The double occupancy of C3 in [OCHCHCHO]⁻ from density matrices under an energy cap

C₃H₃O₂⁻ is the planar all-trans zigzag O–CH–CH–CH–O, numbered 1 to 5 in that order. Its chain bonds lie in the yz plane at ±30° to +y, with the even atoms towards +z, and all its angles are 120°. Its bonds, and their symmetric copies, are O1–C2 = 1.25, C2–C3 = 1.42 and C–H = 1.09 Å. Ĥ is the Coulomb Hamiltonian of 6 π electrons (32 more are frozen) in 5 orbitals: π₁² π₂² π₃² of Hartree–Fock (RHF) in cc-pVDZ, and the 2 virtual π combinations closest to the STO-3G space. Its rounded integrals define a finite-basis problem, not the continuum one. Energies are in mEh, with totals counted from E(RHF) = −265.079 Eh. The Fock levels are π₁ −335 (23% each on O1 and O5), π₂ −296 (34% each on O1 and O5), π₃ −97 (54% on C3), π₄ 415 (35% each on C2 and C4) and π₅ 580 (32% on C3). Percentages are uncertified weights of orbitals on atoms and, below, of vectors in excitations i → a of the RHF determinant (only the largest are listed).

ψ is the lowest of 28 ¹A₁ states (in C₂v), and A is the double occupancy of C3, n↑n↓ in its atomic π orbital. Operators are projected on these states. Atomic orbitals are the valence STO-3G functions, projected on the active orbitals and Löwdin-orthogonalized. Enclose ⟨A⟩ in ψ by semidefinite programs over the 106 elements of the one- and two-electron density matrices, given the electron number N, the spin S and an upper bound U on the energy. Bounds are rounded outwards. Widths are taken from the printed bounds; other table entries, intermediate steps and diagnostics use unrounded values.

On the ¹A₁ states, verified factorizations give A₋ = 0 ≤ A ≤ A₊ = 1. Every state has ⟨O†O⟩ ≥ 0 for O ~ aa (D), a†a† (Q) and a†a (G), and ⟨O†O + OO†⟩ ≥ 0 for aaa (T1) and a†aa (T2). For O ~ a†a that keep its spin and spatial symmetry, the eigenstate ψ also obeys 4 Brillouin equations ⟨[Ĥ, O]⟩ = 0 (B) and, being the lowest, stability, ⟨[O†, [Ĥ, O]]⟩ ≥ 0 (St). So ⟨A⟩ lies between the extremes of A over all density matrices that pass these tests and have ⟨Ĥ⟩ ≤ U; no gap is needed. With U = −38.51, from full CI, verified dual solutions give these intervals, whose widths are in units of 0.0438, the distance from RHF's 0.4574 to the uncertified true 0.4136:
conditions | largest block | seconds | energy ≥ | ⟨A⟩ | width
D and occupations ≤ 2 | 9 | 0.10 | −1693 | [A₋, 2.01] | 46
DQ | 9 | 0.17 | −58 | [0.18, 0.56] | 8.7
DQG | 13 | 0.31 | −42.1 | [0.31, 0.49] | 4.1
DQG + B | 13 | 0.24 | −42.1 | [0.357, 0.442] | 1.9
DQG + T1 + T2 | 63 | 1.6 | −38.521 | [0.4090, 0.4183] | 0.21
DQG + T1 + T2 + B | 63 | 1.9 | −38.521 | [0.4112, 0.4160] | 0.11

B removes 53% of the DQG width. It cannot raise the energy bound, since the relaxed set is closed under orbital rotations. T1 and T2 take the distance from that bound to U from 3.59 to 0.011, for which a square-root law predicts a width of 0.18×√(0.011/3.59) ≈ 0.010; it is 0.0093. Keeping occupations between 0 and 2, DQG + B gives [0.31, 0.45] without D, [0.21, 0.46] without Q and [0.26, 0.48] without G.

On states of this N and S, with the squares O†O sorted by O's spin, the DQG certificates read, with rounded multipliers, A − 0.31 ⪰ 0.0109(U − Ĥ) + squares, whose mean in ψ includes 50% from triplet G, 22% from singlet D and 15% from singlet G; and 0.49 − A ⪰ 0.0120(U − Ĥ) + squares, whose mean in ψ includes 30% from singlet G, 30% from singlet Q and 28% from triplet G. DQG's extreme one-electron density matrices (uncertified) differ most in:
element | at the minimum | in ψ | at the maximum
π₃–π₅ | 0.102 | 0.001 | −0.093
π₁–π₅ | 0.064 | 0.030 | −0.0004
π₃ | 1.950 | 1.974 | 1.972
π₂–π₄ | 0.083 | 0.066 | 0.062
The minimum has |⟨[Ĥ, O]⟩| = 100 for the rotation of π₃ into π₅, and a violated doublet T2 condition, led by a†(π₄) a(π₅) a(π₃). The maximum has |⟨[Ĥ, O]⟩| = 99 for the rotation of π₃ into π₅, and a violated doublet T2 condition, led by a†(π₄) a(π₅) a(π₃).

Looser caps give these intervals, beside the extremes over genuine states under the same cap:
cap U | all ¹A₁ states (uncertified) | DQG | DQG + B | DQG + B + St
none | – | [A₋, A₊] | [A₋, A₊] | [A₋, A₊]
0 (RHF) | [0.16, 0.69] | [0.14, 0.69] | [0.24, 0.55] | [0.24, 0.53]
−37.6 (CISD) | [0.372, 0.456] | [0.30, 0.50] | [0.352, 0.447] | [0.352, 0.447]
−38.51 (full CI) | [0.4101, 0.4172] | [0.31, 0.49] | [0.357, 0.442] | [0.357, 0.442]

Under the RHF cap, DQG + B gives a narrower interval than perfect knowledge of which density matrices belong to states would. The RHF value, 0.45739, is first excluded by DQG + B, and DQG + T1 + T2 + B proves that correlation in this space lowers ⟨A⟩ by 0.0413 to 0.0462.